Temple's inequality by Wick ordering in three dimensions

A particle in three dimensions has H = −∇² + V with V = 2x⁴ + 2y⁴ − 2x²y + y²z/2 + 4x² + 4y² + 4z² (ħ²/2m = 1). E₀ is its lowest energy. Enclose E₀ from the mean and variance of H in a Gaussian.

Bounds are rounded outwards (lower ones down, upper ones up), and energy variances are rounded up. Gaps and percentages come from the rounded numbers as printed.

The ground state is unchanged by every reversal of coordinates that keeps V; let E₁ be the next such level. With V₀ = 4x² + 4y² + 225z²/64,
  V − V₀ = 2(x² − y/2)² + 2(y² + z/8 − 1/4)² + y²/2 + (29/64)(z + 4/29)² − 31/232
V₀'s first such excited state is the one that grows as z times its Gaussian, at 2 + 2 + 15/8 + 15/4 = 77/8, so E₁ ≥ 77/8 − 31/232 > 47/5 = ρ. If E₁ ≥ ρ, then (H − E₀)(H − ρ) ≥ 0, so a state of mean energy η < ρ and variance σ² gives Temple's bounds η − σ²/(ρ − η) ≤ E₀ ≤ η.

If a Gaussian φ² gives x the variance α, the Wick powers :x²: = x² − α, :x³: = x³ − 3αx and :x⁴: = x⁴ − 6αx² + 3α² are orthogonal, with ⟨(:xⁿ:)²⟩ = n!αⁿ. Mixed powers are their products. In them, the constant term of Hφ/φ is η and the rest gives σ².

Take φ = e^(−3x²/2 − 3y²/2 − z²), with variances (1/6, 1/6, 1/4). Then
  Hφ/φ = 2x⁴ + 2y⁴ − 2x²y + y²z/2 − 5x² − 5y² + 8
    = 2:x⁴: + 2:y⁴: − 2:x²y: + (1/2):y²z: − 3:x²: − 3:y²: − (1/3):y: + (1/12):z: + 20/3
  σ² = 2²(1/54) + 2²(1/54) + 2²(1/108) + (1/2)²(1/72) + 3²(1/18) + 3²(1/18) + (1/3)²(1/6) + (1/12)²(1/4) ≤ 1.21
with 41% of that from :x²:. So η = 20/3 and E₀ ≥ 20/3 − 1.21/(47/5 − 20/3) = 15311/2460 > 6.223.

Take φ = e^(−5x²/4 − 5y²/4 − z²), with variances (1/5, 1/5, 1/4). Then
  Hφ/φ = 2x⁴ + 2y⁴ − 2x²y + y²z/2 − 9x²/4 − 9y²/4 + 7
    = 2:x⁴: + 2:y⁴: − 2:x²y: + (1/2):y²z: + (3/20):x²: + (3/20):y²: − (2/5):y: + (1/10):z: + 329/50
  σ² = 2²(24/625) + 2²(24/625) + 2²(2/125) + (1/2)²(1/50) + (3/20)²(2/25) + (3/20)²(2/25) + (2/5)²(1/5) + (1/10)²(1/4) ≤ 0.415
with 37% of that from :x⁴:. So η = 329/50 and E₀ ≥ 329/50 − 0.415/(47/5 − 329/50) = 90703/14100 > 6.432.

So 6.432 ≤ E₀ ≤ 6.580, a gap of 2.3% of the zero-point energy. Numerically (uncertified) E₀ ≈ 6.5564. On the same scale the lower bounds 6.223 and 6.432 miss it by 5.1% and 1.9%, and the upper bounds 6.667 and 6.580 by 1.7% and 0.36%.